Bottom of the lowest band, from local energies, in a hexagonal lattice with space group P3̄m1

A particle in the infinite continuum has H = −∇² + V, where

V = 0.1 C₁ + 0.05 C₂
C₁ = cos z
C₂ = cos(x − z) + cos(y + z) + cos(x − y + z)

The coordinates are the phases bᵢ·r of the cell's reciprocal basis, so ∇² = ∂x² + ∂x∂y + ∂y² + 0.25∂z², with energies in units of ħ²b₁²/2m. Reciprocal vectors G = (h, j, l) have integer entries, and |G|² = h² + hj + j² + 0.25l². Bound the least energy E₀, which is measured from V's mean.

Bounds are rounded outwards (lower ones down, upper ones up). Percentages come from the printed numbers.

Term by term, V ≥ v = −(0.1×1 + 0.05×3) = −0.25. To improve on E₀ ≥ −0.25, write H = (∇ + ∇S)†·(∇ + ∇S) + ε, with S real and periodic. Here ε = V + ∇²S − |∇S|² is the local energy of exp(−S). The first term is nonnegative and annihilates exp(−S), so min ε ≤ E₀ ≤ max ε (Barta).

Build S from C₁ and C₂. Each symmetrized wave C below has −∇²C = tC, so its coefficient in ∇Cᵢ·∇Cⱼ is that in CᵢCⱼ times (tᵢ + tⱼ − t)/2.

wave | t | size at most
C₁ | 0.25 | 1
C₂ | 1.25 | 3
C₃ = cos x + cos y + cos(x − y) | 1 | 3
C₄ = cos 2z | 1 | 1
C₅ = cos(x + 2z) + cos(y − 2z) + cos(x − y − 2z) | 2 | 3
C₆ = cos(x − 2z) + cos(y + 2z) + cos(x − y + 2z) | 2 | 3
C₇ = cos(2x − y) + cos(x − 2y) + cos(x + y) | 3 | 3
C₈ = cos(2x − 2z) + cos(2y + 2z) + cos(2x − 2y + 2z) | 5 | 3

C₁² = 1/2 + (1/2) C₄, so |∇C₁|² = 1/8 − (1/8) C₄
C₁C₂ = (1/2) C₃ + (1/2) C₆, so ∇C₁·∇C₂ = (1/8) C₃ − (1/8) C₆
C₂² = 3/2 + C₅ + C₇ + (1/2) C₈, so |∇C₂|² = 15/8 + (1/4) C₅ − (1/4) C₇ − (5/8) C₈

For S = s₁C₁ + s₂C₂, ε has mean −0.125 s₁² − 1.875 s₂², and its terms include C₁ times 0.1 − 0.25 s₁ and C₂ times 0.05 − 1.25 s₂.

The coefficients 0.4 and 0.04 would make ∇²S cancel V. Tuned for a term-by-term estimate, S = 0.38 C₁ + 0.04 C₂ gives
ε = −0.02105 + 0.005 C₁ − 0.0038 C₃ + 0.01805 C₄ − 0.0004 C₅ + 0.0038 C₆ + 0.0004 C₇ + 0.001 C₈.
The waves add up to at most 0.05125 in size, so E₀ ≥ −0.0723.

Tuned for the true minimum, S = 0.27 C₁ + 0.041 C₂ gives
ε = −0.012264375 + 0.0325 C₁ − 0.00125 C₂ − 0.0027675 C₃ + 0.0091125 C₄ − 0.00042025 C₅ + 0.0027675 C₆ + 0.00042025 C₇ + 0.001050625 C₈.
At (0, 0, π/2), ε ≈ −0.0386, and subdivision proves −0.0440 ≤ ε ≤ 0.034 everywhere.

Since min ε is concave in S, it can be maximized numerically, and then proved by subdivision. The listed waves join S in order of their terms' sizes in the last ε above. The shortfall is measured from the upper end of −0.0218038 ≤ E₀ ≤ −0.0218037, which Ritz's method and a Schur complement give in 796 fully symmetric functions (the ground state is positive, so it has that symmetry).

waves in S | rounded coefficients of C₁, C₂ | E₀ ≥ | relative shortfall | time
C₁ and C₂ | 0.27, 0.041 | −0.0438 | 101% | 53 ms
+ C₃, C₄ | 0.36, 0.038 | −0.0303 | 39% | 68 ms
+ C₅, C₆, C₇, C₈ | 0.37, 0.039 | −0.0246 | 13% | 0.3 s
+ 8 more from the previous row's ε | 0.39, 0.040 | −0.02206 | 1.2% | 4.1 s
+ 16 more from the previous row's ε | 0.39, 0.040 | −0.021821 | 0.079% | 1.1 s

Add one wave to C₁ and C₂ and optimize again. C₃ with a rounded coefficient of −0.0056 gives E₀ ≥ −0.0351 (removing 40% of the shortfall), C₄ with 0.018 gives −0.0370 (31%), C₅ with 0.0025 gives −0.0400 (17%), C₆ with 0.0028 gives −0.0346 (42%), C₇ with −0.00054 gives −0.0421 (7.7%) and C₈ with 0.00044 gives −0.0413 (11%).

Second-order perturbation theory gives −0.1²×(1/2)/0.25 − 0.05²×(3/2)/1.25 ≈ −0.02300, which is provably too low, by about 5.5% of |E₀|.